Stretching zero-point energy of iodocyclopropane

Consider the 5 bonds to hydrogen of iodocyclopropane (SMILES IC1CC1), leaving out all other motion: 1 is C–H (1.092 Å, a = 1.95 Å⁻¹); 2 and 3 are C–H (1.095 Å, a = 1.93 Å⁻¹); 4 and 5 are C–H (1.093 Å, a = 1.93 Å⁻¹). With Δrᵢ a bond's extension and aᵢ its Morse parameter, let xᵢ = aᵢΔrᵢ ∈ ℝ, pᵢ = −i∂/∂xᵢ and yᵢ = 1 − exp(−xᵢ). Wilson's kinetic matrix and B3LYP/def2-SVP force constants, rounded and without couplings under 0.4%, give symmetric matrices g and f. In cm⁻¹, H = p·gp + y·fy, with

p·gp = 68.9p₁² + 67.5(p₂² + p₃² + p₄² + p₅²) − 4.3(p₂p₄ + p₃p₅),
y·fy = 37000y₁² + 37200(y₂² + y₃²) + 37600(y₄² + y₅²).

Bound its lowest eigenvalue E. All claims are about this model, not about experiment.

Bounds, including any figure marked "at least", are rounded outwards (lower ones down, upper ones up); within lower bounds, ε and d·η/2 are rounded up, and the bonds' energies down, while the full N is shrunk slightly. The percentages below come from the printed numbers.

Uncoupled, each bond would be a Morse oscillator with energy √(gᵢᵢfᵢᵢ) − gᵢᵢ/4, in all 1579.4277 + 2·1567.7385 + 2·1576.2352 = 7867.3751. Since |2gᵢⱼpᵢpⱼ| ≤ ε(gᵢᵢpᵢ² + gⱼⱼpⱼ²) for ε = |gᵢⱼ|/√(gᵢᵢgⱼⱼ), and likewise for f, paying for the cross terms leaves the shares (1, 0.968, 0.968, 0.968, 0.968) of the gᵢᵢ and (1, 1, 1, 1, 1) of the fᵢᵢ. So E ≥ 1579.42 + 2·1542.71 + 2·1551.07 = 7766.98, and with one quantum in bond 2 the next level is at least 10754.41.

Completing a square with any vector field F(x) gives p·gp ≥ div F − F·g⁻¹F. Take F = N(y − η) for a matrix N with diagonal d, so that div F = Σdᵢ(1 − yᵢ), and put η = f⁻¹d/2. What remains is a quadratic form, and

E ≥ tr N − d·η/2 whenever f − Nᵀg⁻¹N ⪰ 0.

For N = diag(1596.6, 1559.1, 1559.1, 1567.6, 1567.6) that matrix has the pivots 2.44, 1150, 1150, 0.294, 0.294, and E ≥ 7850 − 82.58. The choice N = √(gf) makes the matrix vanish. Its trace is half the sum of the harmonic frequencies 3126.0, 3126.0, 3193.3, 3228.6, 3228.6, which before their rounding is at least 7951.2938. It has d = (1596.65, 1584.41, 1584.41, 1592.91, 1592.91) and η = (0.0216, 0.0213, 0.0213, 0.0212, 0.0212), whose unrounded values give d·η/2 ≤ 84.7079. A rounded version that passes the test exactly is N = [1596.65, 0, 0, 0, 0; 0, 1584.41, 0, −25.44, 0; 0, 0, 1584.41, 0, −25.44; 0, −25.17, 0, 1592.9, 0; 0, 0, −25.17, 0, 1592.9], which gives 7866.562.

From above, take the product of exp(−bᵢ(1 − mᵢ)xᵢ + bᵢyᵢ), with b = (23.17, 23.48, 23.48, 23.6, 23.6) and means ⟨y⟩ = m = (0.0216, 0.0213, 0.0213, 0.0212, 0.0212). Its energy is 3891.335 (kinetic) + 3891.225 (variances) + 84.815 (m·fm). Ritz's method multiplies it by polynomials in y. Each distance below is to the best opposite bound, 7866.591734 or 7866.591735, relative to the anharmonic correction 84.7079.

method | bound | distance | time
N diagonal | ≥ 7767.42 | 117% | 30 ms
N on bonds that meet (9 entries) | ≥ 7866.5859 | 0.0069% | 30 ms
N full (25 entries) | ≥ 7866.5859 | 0.0069% | 3 ms
degree 0 (1 function) | ≤ 7867.38 | 0.93% | 30 ms
degree 2 (21 functions) | ≤ 7866.603 | 0.013% | 40 ms
degree 4 (126 functions) | ≤ 7866.591745 | 1.3×10⁻⁵% | 40 ms
degree 6 (462 functions) | ≤ 7866.591735 | 1.2×10⁻⁶% | 60 ms

Temple's inequality, with the variance 0.0007285 at degree 6 and the next level's bound 10754.41, gives E ≥ 7866.591734. That beats the full N. So 7866.591734 ≤ E ≤ 7866.591735 for iodocyclopropane, and the uncoupled value is too high by at least 0.78.

Forcing some entries of N to zero, and maximizing its trace again, shows what the 5 kinds of pair with the largest |NᵢⱼNⱼᵢ| are worth; the loss is the fall in the lower bound. Couplings are relative to the geometric mean of the diagonal, and the correlation of the y's is the Ritz state's.

pairs | bonds | in g | in f | correlation | loss
(2,4) (3,5) | C–H, C–H | −0.032 | 0 | −0.016 | 99
(1,2) (1,3) | C–H, C–H | 0 | 0 | 0.000 | <0.3
(1,4) (1,5) | C–H, C–H | 0 | 0 | 0.000 | <0.3
(2,3) | C–H, C–H | 0 | 0 | 0.000 | <0.3
(2,5) (3,4) | C–H, C–H | 0 | 0 | 0.000 | <0.3

For other masses, recalculate the full N, and the Ritz value at degree 6 with b and m adapted to the new g. A deuteron on bond 1 makes g₁₁ = 37.12 and 7449.8168 ≤ E ≤ 7449.8226. A deuteron on bond 2 makes g₂₂ = 36.37 and 7452.6974 ≤ E ≤ 7452.7041. A deuteron on bond 4 makes g₄₄ = 36.37 and 7450.4371 ≤ E ≤ 7450.4439. In this model deuterium therefore prefers bond 1 (C–H), by at least 0.61 cm⁻¹.

Gaps and ratios use the printed bounds unless stated. Intermediate decimals and uncertified values are each rounded from full precision. The final lower bound is from Temple's inequality. The rounded N that is printed proves less.